Delsarte–Yudin and Cohn–Woo three-point bounds for 40 axes on ℝP⁵ with the logarithmic repulsion −ln r

N = 40 undirected axes in ℝ⁶ act as classical particles. Two at an angle θ have the distance r = sin θ. The energy E sums −ln r over all 780 pairs, and E₀ is its minimum.

Bounds are rounded outwards (lower ones down, upper ones up). The percentages that pairs and triples leave or close come from the printed bounds.

With t = cos²θ, a pair has f(t) = −½ ln(1 − t). The zonal polynomials of ℝP⁵ are P₁ = (6t − 1)/5, P₂ = (80t² − 48t + 3)/35, P₃ = (112t³ − 120t² + 30t − 1)/21, P₄ = (2304t⁴ − 3584t³ + 1680t² − 240t + 5)/165, … By the addition theorem, each structure factor S_k = 1 + (1/20) Σ_pairs P_k(t) is a sum of squares. For h = Σ c_k P_k,
E = 800 c₀ − 20 h(1) + Σ_pairs (f − h) + 20 Σ_(k≥1) c_k S_k,
so E₀ ≥ 800 c₀ − 20 h(1) if h ≤ f and c₁, c₂, … ≥ 0.

Where should h touch f? The uniform moments are ⟨t^j⟩ = 1/6, 1/16, 1/32, … If S₁ to S_m vanished, a particle's 39 partners would have Σ t^j = 40⟨t^j⟩ − 1 = 17/3, 3/2, 1/4, … up to j = m. Rule m, the Gauss or Radau quadrature for these sums, puts w partners at each root t of a polynomial. As f's derivatives are nonnegative, its Hermite interpolant there is an h ≤ f. Each has c_k ≥ 0, and proves E₀ ≥ 20 Σ w f. The last column is the rule's own 1 + Σ w P_(m+1)(t), which no real configuration can make negative. All entries are calculated from the unrounded t and w.
m | polynomial | t (w) | f(t) | lower bound | S_(m+1)
1 | 117t − 17 | 0.145 (39) | 0.07850 | 61.23 | −1.5
2 | t(34t − 9) | 0 (17.59), 9/34 (21.41) | 0, 0.1537 | 65.824 | 0.78
At m = 3, 190t² − 9t − 6 has a root outside (0, 1). Rule 2 has S₄ = 2.1, S₅ = 0.026, S₆ = 1.4, S₇ = 1.0, S₈ = 0.90, and nothing negative up to k = 14, so by duality those degrees add nothing.

For an explicit h of degree 2, round the nodes to 0, 0.25, 0.25 (doubled where h is tangent). Calculated unrounded and shown to 6 decimals, f's divided differences are
order 0: 0, 0.143841, 0.143841
order 1: 0.575364, 0.666667
order 2: 0.36521
h = 0.575364t + 0.36521t(t − 0.25)
= 0.484062t + 0.36521t²
= 0.103503 + 0.58599 P₁ + 0.159779 P₂.
Here f − h = t(t − 0.25)² f⁽³⁾(ξ)/6 ≥ 0, h(1) = 0.849272 and E₀ ≥ 65.81.

Could real particles follow rule 2? Call its shells A, B. The polynomials ℓ_a = Σ ℓ_ak P_k that are 1 on shell a and 0 on the others are 0.3704 − 3.1481 P₁, 0.6296 + 3.1481 P₁. Sums of their products would be uniform averages, so a pair in shell c, at t, would carry 40 Σ ℓ_ak ℓ_bk P_k(t)/n_k − ℓ_a(1)δ_bc − ℓ_b(1)δ_ac triangles with the other sides a and b, where n_k = 1, 20 counts harmonics. The table uses the unrounded t and ℓ.
ab on c | Gram determinant (best signs) | count
AA on A | 1 | 7.078
AB on A | 0.735 | 9.514
BB on A | 0.471 | 11.893
AA on B | 0.735 | 7.819
AB on B | 0.471 | 9.774
BB on B | 0.478 | 10.634
The counts aren't all integers.

For three distinct particles x, y, z let u = x·y, v = x·z, p = y·z − uv and q = (1 − u²)(1 − v²). The zonal polynomials of the azimuths about x become Q₀ = 1, Q₁ = p, Q₂ = (5p² − q)/4, Q₃ = (7p³ − 3pq)/4, Q₄ = (21p⁴ − 14p²q + q²)/8, Q₅ = (33p⁵ − 30p³q + 5pq²)/8, … Averaged over triples, for i, j of the parity of k, M_k[i, j] = 38⟨u^i v^j Q_k⟩ + ⟨u^(i+j) (1 − u²)^k⟩ is positive semidefinite, by the same addition theorem, and the Gram determinant requires q ≥ p². A semidefinite program adds this up to total degree D, and interval arithmetic verifies its bound.
D | moments | nearest shells t (w) with w > 0.06, uncertified | lower bound | seconds
8 | 14 | 0 (17.6), 0.26 (21.4) | no gain | 0.3
12 | 33 | 0 (17.1), 0.07 (0.9), 0.27 (20.8), 0.35 (0.2) | 65.842 | 0.3
16 | 63 | 4×10⁻⁵ (15.9), 0.04 (2), 0.18 (2.2), 0.27 (18.9) | 65.870 | 0.8
20 | 107 | 0.0004 (16.7), 0.12 (2.4), 0.27 (19.7), 0.37 (0.2) | 65.877 | 3.1
24 | 168 | 0.001 (17.2), 0.17 (3), 0.27 (18.8) | 65.878 | 39

The best of 1000 numerical descents has, numerically, 7 kinds of site, with t from 0 to 0.378. Its verified energy gives 65.878 ≤ E₀ ≤ 66.030. Random positions average 85.65, so the correlation energy (the amount that the upper bound saves) is 19.62. Pairs alone leave 1.0% of the correlation energy. Triples close 0% of that at D = 8, 8.7% at D = 12, 22.3% at D = 16, 25.7% at D = 20 and 26.2% at D = 24, leaving 0.77%.

At D = 16 the gain over pairs (uncertified) falls to 87% without q ≥ p², 49% without M₁, 13% without M₂, 46% without M₃, 78% without M₄ and 72% without M₅. It stays above 95% without M₀. These tests don't cover the other constraints. At D = 24, S₁ to S₄ are 0, 0.00077, 0.83, 2.0 in the relaxed optimum (where 0 means under 10⁻⁴) and 0.00015, 0.013, 0.91, 1.8 in the trial. On the trial, the certificate's slack comes from M₅ (36%), penalized triangles (24%), M₂ (14%), M₃ (10%), M₄ (7%), M₇ (6%) and smaller terms (3%). No pair's slack can exceed the gap, so interval bounds on it show that a ground state has every r ≥ 0.12.